Band bottom of a centred rectangular array of quantum dots with plane group cm

A particle in the infinite continuum has H = −∇²/(4π²) + V. The cell is spanned by perpendicular vectors of lengths 1 and 1.5, with the extra translation (1/2, 1/2). With centres in fractional coordinates, V = −10 in a disc of radius 0.17 centred at (0, 0.35); V = −10 in a disc of radius 0.12 centred at (0, 0.9); and V = 0 elsewhere. Bound its least energy E₀.

Bounds are rounded outwards (lower ones down, upper ones up), and each term in a sum's upper bound is rounded up. Percentage widths come from the printed numbers.

The discs fill f = 2×π×0.17²/1.5 ≈ 0.121056 and 2×π×0.12²/1.5 ≈ 0.0603186 of the cell. So ⟨V⟩ ≈ −1.8137, its variance is σ² ≈ 14.85, and −10 ≤ E₀ ≤ −1.81. Wave vectors are listed in the reciprocal basis, so exp(2πi G·r) is periodic for integers G = (h, j) with h + j even, and |G|² = h² + (4/9)j². The ground state is periodic, and every wave but the constant has kinetic energy t = |G|² ≥ 13/9. Temple's bound fails, since 13/9 − 10 doesn't exceed ⟨V⟩. Capping all those t at 13/9 lowers H to 13/9 + V minus 13/9 times the projector on the constant. So E is a lower bound if 13/9 + V − E is positive, with harmonic mean at least 13/9. At E = −8.86 that mean is 1/(0.121056/(13/9 − 1.14) + 0.0603186/(13/9 − 1.14) + 0.8186254/(13/9 + 8.86)) ≈ 1.481.

The Fourier coefficients are V(G) = Σ V f F S, where F = 2J₁(x)/x at x = 2π|G| × radius, and S is the mean of exp(−2πi G·r) over the centres. Let w sum |V(G)|² over a set of equivalent G, so that by Parseval the w total σ². Off the constant, H ≥ t − 10, so by the Schur complement any E below −77/9 with Σ w/(t − 10 − E) ≤ ⟨V⟩ − E is a lower bound. Try E = −9.2, with F and w calculated from unrounded values:

G | count | t | x | F | S | w | w/(t − 0.8) ≤
(1, 1) | 4 | 13/9 | 1.28, 0.91 | 0.808, 0.901 | −0.588 − 0.809i, 0.809 + 0.588i | 0.9627 | 1.494
(0, 2) | 2 | 16/9 | 1.42, 1.01 | 0.767, 0.879 | −0.309 + 0.951i, 0.309 + 0.951i | 3.879 | 3.968
(2, 0) | 2 | 4 | 2.14, 1.51 | 0.528, 0.741 | 1, 1 | 2.362 | 0.739
(1, 3) | 4 | 5 | 2.39, 1.69 | 0.438, 0.684 | 0.951 − 0.309i, −0.309 + 0.951i | 0.7760 | 0.185
(2, 2) | 4 | 52/9 | 2.57, 1.81 | 0.374, 0.642 | −0.309 + 0.951i, 0.309 + 0.951i | 2.552 | 0.513
(0, 4) | 2 | 64/9 | 2.85, 2.01 | 0.276, 0.573 | −0.809 − 0.588i, −0.809 + 0.588i | 0.605 | 0.096
(3, 1) | 4 | 85/9 | 3.28, 2.32 | 0.139, 0.463 | −0.588 − 0.809i, 0.809 + 0.588i | 0.0680 | 0.008
(2, 4) | 4 | 100/9 | 3.56, 2.51 | 0.063, 0.393 | −0.809 − 0.588i, −0.809 + 0.588i | 0.293 | 0.029

The remaining 3.35, or 23% of σ², has t ≥ 109/9 and adds at most 0.297. The total, 7.329, is under ⟨V⟩ − E ≥ 7.386, so E₀ ≥ −9.2, which is worse than −8.86.

Now keep all waves below t = Λ, and write [g] for a function's matrix in them. Schur's bound subtracts ([V²] − [V]²)/(Λ − 10 − E) from [V]. Capping the kinetic energy at Λ replaces [V] by [1/(Λ + V − E)]⁻¹ − Λ + E, since a positive g is at least [1/g]⁻¹. Either way, E is a lower bound if t plus that matrix has no eigenvalue below E.

waves | Λ | Ritz (upper) | Schur | capped | width/(⟨V⟩ − E₀) | time
1 | 13/9 | −1.81 | −10.31 | −8.86 | 134% | 6 ms
7 | 4 | −4.77 | −10.31 | −7.84 | 58% | 7 ms
23 | 100/9 | −6.86 | −7.61 | −7.26 | 7.6% | 9 ms
69 | 277/9 | −7.030 | −7.132 | −7.111 | 1.5% | 24 ms
201 | 85 | −7.058 | −7.076 | −7.075 | 0.32% | 0.2 s
597 | 256 | −7.0624 | −7.0657 | −7.0657 | 0.063% | 2.5 s

So −7.0657 ≤ E₀ ≤ −7.0624. From 69 waves on, the width falls about as Λ^−1.5. The Ritz state has kinetic energy 2.2, and 92% and 0.015% of its weight in the two sets of discs, which fill 12% and 6.0%.

Second-order perturbation theory has Σw/t ≈ 0.666 + 2.182 + 0.591 + 0.155 + 0.442 + 0.085 + 0.007 + 0.026, plus at most 0.277. Its energy, in [−6.25, −5.96], is provably too high.

At other strengths:

V scaled by | ⟨V⟩ | capped, one wave | E₀ from 201 waves
−1 | 1.81 | 0.23 | [0.501, 0.505]
0.25 | −0.45 | −1.50 | [−0.864, −0.862]
1 | −1.81 | −8.86 | [−7.075, −7.058]
4 | −7.25 | −38.83 | [−36.227, −36.142]